An electron and a repulsive charge in a hard sphere with a rhombic field

In atomic units and without spin, H = ½p² + 1/r + 20(x² − y²) in the continuum ball r < 1, with ψ = 0 at its wall. Enclose E, the lowest level with L_z ≡ 0 mod 2, even parity in y and even parity in z. Levels are counted within that sector.

Bounds are rounded outwards (lower ones and floors down, upper ones up). Gaps come from the printed numbers.

Split off U = 20(x² − y²), which is at least −20 in the ball. The rest separates, and local energies bound its first levels:
level | orbital (m) | at least | with U = −20
1 | 1s | 7.27 | −12.73
2 | 3d (0) | 18.23 | −1.77
3 | 3d (2) | 18.23 | −1.77
4 | 2s | 22.79 | 2.79
5 | 5g (0) | 34.91 | 14.91
6 | 5g (2) | 34.91 | 14.91
7 | 5g (4) | 34.91 | 14.91
8 | 4d (0) | 43.38 | 23.38

Try f = (1 − r)Y(0, 0), where Y(ℓ, m) are normalized spherical harmonics with Condon–Shortley signs, taken real and going as cos mφ.
  (x² − y²)Y(0, 0) = r²[(2√15/15)Y(2, 2)], and ⟨r²⟩ = 2/7.
With ⟨½p²⟩ = 5 and ⟨1/r⟩ = 5/2, E ≤ 5 + 2.5 ≤ 7.50, and the variance is 26.45. Temple's bound E ≥ ⟨H⟩ − variance/(ρ − ⟨H⟩) needs a floor ρ under level 2 but above ⟨H⟩, and −1.77 is too low.

To raise it, replace U by sU − 20(1 − s), so that every level rises with s. A floor ρ for one level then stays valid at larger s. There, each negative root of (H − ρ)v = μ(H − ρ)²v in a basis gives a floor ρ + 1/μ for one of the levels below (Lehmann). With 168 polynomials, and each s chosen beforehand from their Ritz values:
s | floor used | new floors, from level 1 | seconds, given the matrices
0.3 | 23.38 for level 8 | −6.84, 3.26, 4.98, 8.93, 19.69, 20.84, 22.06 | 0.01
0.35 | 20.84 for level 6 | −5.88, 4.08, 6.08, 9.98, 20.48 | 0.01
0.8 | 20.48 for level 5 | 2.43, 11.43, 15.60, 19.70 | 0.01
0.95 | 19.70 for level 4 | 5.07, 13.88, 18.64 | 0.01
1 | 18.64 for level 3 | 5.93, 14.70 | 0.01
With ρ = 14.70 as the floor for level 2, the single function f gives E ≥ 7.500 − 26.45/7.2 ≥ 3.8. Three orthogonal functions, each normalized, do better:
function | row of H | row of H² | coefficient
(1 − r)Y(0, 0) | 7.50, −1.32, 3.56 | 82.70, −52.71, 96.21 | 10
(1 − r)(r − 1/2)Y(0, 0) | −1.32, 24.50, 3.77 | −52.71, 889.01, 179.13 | 1
r²(1 − r)Y(2, 2) | 3.56, 3.77, 19.50 | 96.21, 179.13, 573.53 | −1
That mixture has ⟨H⟩ ≈ 688.86/102 ≈ 6.75, ⟨H²⟩ ≈ 6395.88/102 ≈ 62.70 and variance 17.1, so 4.5 ≤ E ≤ 6.8.

Lehmann's lower bound is Temple's for the best mixture. Here it and Ritz's upper bound use polynomials in r, x, y and z that vanish at the wall, and Δ ≈ 8.77 is the distance to level 2.
degree | functions | Lehmann from 14.70 | Ritz | gap/Δ | seconds, given the matrices
1 | 1 | 3.8 | 7.6 | 0.43 | 0.003
2 | 2 | 4.0 | 7.4 | 0.39 | 0.004
3 | 5 | 5.72 | 6.11 | 0.044 | 0.005
4 | 8 | 5.88 | 6.04 | 0.018 | 0.005
5 | 14 | 5.919 | 5.951 | 0.0036 | 0.005
7 | 30 | 5.9362 | 5.9374 | 1.4e-4 | 0.006
9 | 55 | 5.936869 | 5.936933 | 7.3e-6 | 0.006
11 | 91 | 5.93692663 | 5.93692735 | 8.2e-8 | 0.01
The first floor, −1.77, is below E itself.

The best function has ⟨x² − y²⟩ ≈ −0.143 (f has 0), and its largest weights are 0.8759 on Y(0, 0), 0.1136 on Y(2, 2), 0.0075 on Y(2, 0), 0.0027 on Y(4, 4) and 1.7e-4 on Y(4, 2) (uncertified).

Scaling the applied field:
factor | steps in s | level 2's floor before | after | lower | upper
0.1 | 1 | 16.23 | 17.93 | 7.2619 | 7.2620
0.3 | 1 | 12.23 | 17.26 | 7.1622 | 7.1623
0.7 | 2 | 4.23 | 15.80 | 6.6428 | 6.6429
1 | 5 | −1.77 | 14.70 | 5.9369 | 5.9370
1.3 | 7 | −7.77 | 13.67 | 4.9238 | 4.9239